14 strictly correlated electrons in a dome-shaped cloud with a dome-shaped core

In continuous three-dimensional space, 14 electrons have a density ρ that is the sum of a part ∝ (1 − r²/4)² for r < 2, holding 8, and a part ∝ (1 − r²/100)³ for r < 10, holding 6. Pairs at distance d repel with w = 1/d. V is the least mean repulsion of any plan, a joint distribution of the 14 positions with density ρ.

Bounds on V are rounded outwards (lower ones down, upper ones up), and percentages come from the printed numbers unless stated otherwise. Each ⟨1/r⟩_k is rounded up.

A simple plan puts electron k in the k-th concentric shell of unit charge, in a random direction. By Newton's theorem it sees the inner ones as central charges, so V ≤ Σ(k − 1)⟨1/r⟩_k ≤ 1·1.37 + 2·1.12 + 3·0.966 + 4·0.860 + 5·0.775 + 6·0.699 + 7·0.620 + 8·0.434 + 9·0.277 + 10·0.222 + 11·0.188 + 12·0.162 + 13·0.134 ≤ 36.3.

Upper bounds. The mean number N(r) within r is 1, 2, … at r = 0.635, 0.824, 0.971, 1.10, 1.23, 1.36, 1.51, 1.75, 3.12, 4.11, 4.94, 5.76, 6.72. Cut ρ into 2800 thin shells of equal weight, deal them into 200 equally likely configurations, optimize each one's angles and rotate it at random. Placing electrons at N(r) = t, 1 + t, 2 + t, … for 0 < t < 1 gives V ≤ 31.289, the zigzag t, 2 − t, 2 + t, 4 − t, 4 + t, … gives 31.218, and annealing the deal gives 31.204 (13 s).

Lower bounds. Suppose w ≥ g = u(r) + u(r′) + Σ_{l≤L} K_l(r, r′) P_l(cos θ) at all radii and mutual angles θ, where each kernel K_l is positive semidefinite. Summed over all pairs and self-pairs, its term is a sum of squared multipole moments, which average at least those of ρ (zero for l > 0). So V ≥ 13∫ρu + ½∬ρρK₀ − ½Σ∫ρK_l(r, r). A semidefinite program finds g in 20 radial splines, and interval arithmetic checks it everywhere, lowering it slightly where needed. Gaps to the best plan are relative to its repulsion:
L | unknowns | V ≥ | gap | time | g at r = r′ = 1.5
0 | 210 | 24.039 | 23% | 6 s | 0.333
1 | 420 | 30.103 | 3.5% | 8 s | 0.466 + 0.177 cos θ
2 | 630 | 30.974 | 0.74% | 11 s | 0.505 + 0.238 cos θ + 0.067 P₂
3 | 840 | 31.137 | 0.21% | 13 s | 0.528 + 0.286 cos θ + 0.115 P₂ + 0.031 P₃
4 | 1050 | no gain | 0.21% | 16 s | 0.528 + 0.286 cos θ + 0.116 P₂ + 0.031 P₃
Terms of g under 0.0005 in size are left out.

So 31.137 ≤ V ≤ 31.204. What follows is uncertified. In the best plan, multipole fluctuations account for 2% of the unrounded gap (l = 0), 4% (l = 1), 10% (l = 2) and 9% (l = 3). The rest is any other l, w − g on the plan's pairs, and discretization.

The bound's derivative approximates the Kantorovich potential v = δV/δρ; a trap −v would balance the repulsion. The last three columns are averages over the best plan, for an electron at r and for the count within r:
r | N(r) | ρ | v − v(8) | r² × outward force | distance to nearest neighbour | count's variance
0.36 | 0.20 | 0.99 | 6.45 | 0.18 | 1.1 | 0.2
0.53 | 0.60 | 0.91 | 6.19 | 0.52 | 1.1 | 0.2
0.83 | 2.04 | 0.72 | 5.56 | 1.59 | 1.1 | 0.6
1 | 3.22 | 0.60 | 5.16 | 2.36 | 1.2 | 0.7
1.2 | 4.78 | 0.44 | 4.69 | 3.30 | 1.2 | 0.4
1.4 | 6.29 | 0.28 | 4.25 | 4.17 | 1.3 | 0.4
1.7 | 7.85 | 0.089 | 3.65 | 5.27 | 1.5 | 0.2
3.3 | 9.16 | 0.0067 | 1.73 | 8.40 | 2.7 | 0.4
4.6 | 10.58 | 0.0046 | 0.968 | 9.62 | 3.8 | 0.8
5.7 | 11.93 | 0.0029 | 0.549 | 10.33 | 4.9 | 0.2
7.2 | 13.38 | 0.0011 | 0.157 | 11.18 | 6.0 | 0.7
8 | 13.79 | 0.00044 | 0 | 11.48 | 6.6 | 0.3

How closely the rounded series for g follow w at r = r′ = 1.5 (rounded and not yet lowered, they can slightly exceed it):
θ | w | L = 1 | L = 2 | L = 4
15° | 2.554 | 0.637 | 0.795 | 0.934
30° | 1.288 | 0.619 | 0.753 | 0.858
45° | 0.871 | 0.591 | 0.690 | 0.754
60° | 0.667 | 0.555 | 0.616 | 0.643
75° | 0.548 | 0.512 | 0.540 | 0.545
90° | 0.471 | 0.466 | 0.472 | 0.470
105° | 0.420 | 0.420 | 0.417 | 0.418
120° | 0.385 | 0.378 | 0.378 | 0.384
150° | 0.345 | 0.313 | 0.341 | 0.343
180° | 0.333 | 0.289 | 0.334 | 0.327

Each program's dual is a relaxed pair distribution. In any plan 14 + 2⟨Σ_{i<j} P_l(cos θ)⟩ is a mean square, but these distributions need to keep it nonnegative only for l ≤ L:
l | L = 1 | L = 2 | L = 4 | plan
1 | 0.1 | 0.2 | 0.2 | 0.2
2 | −70 | 0.3 | 0.6 | 0.4
3 | 32 | −52 | 3 | 3
4 | 70 | 77 | 17 | 20
5 | −6 | −5 | 26 | 23
6 | −23 | 47 | 15 | 13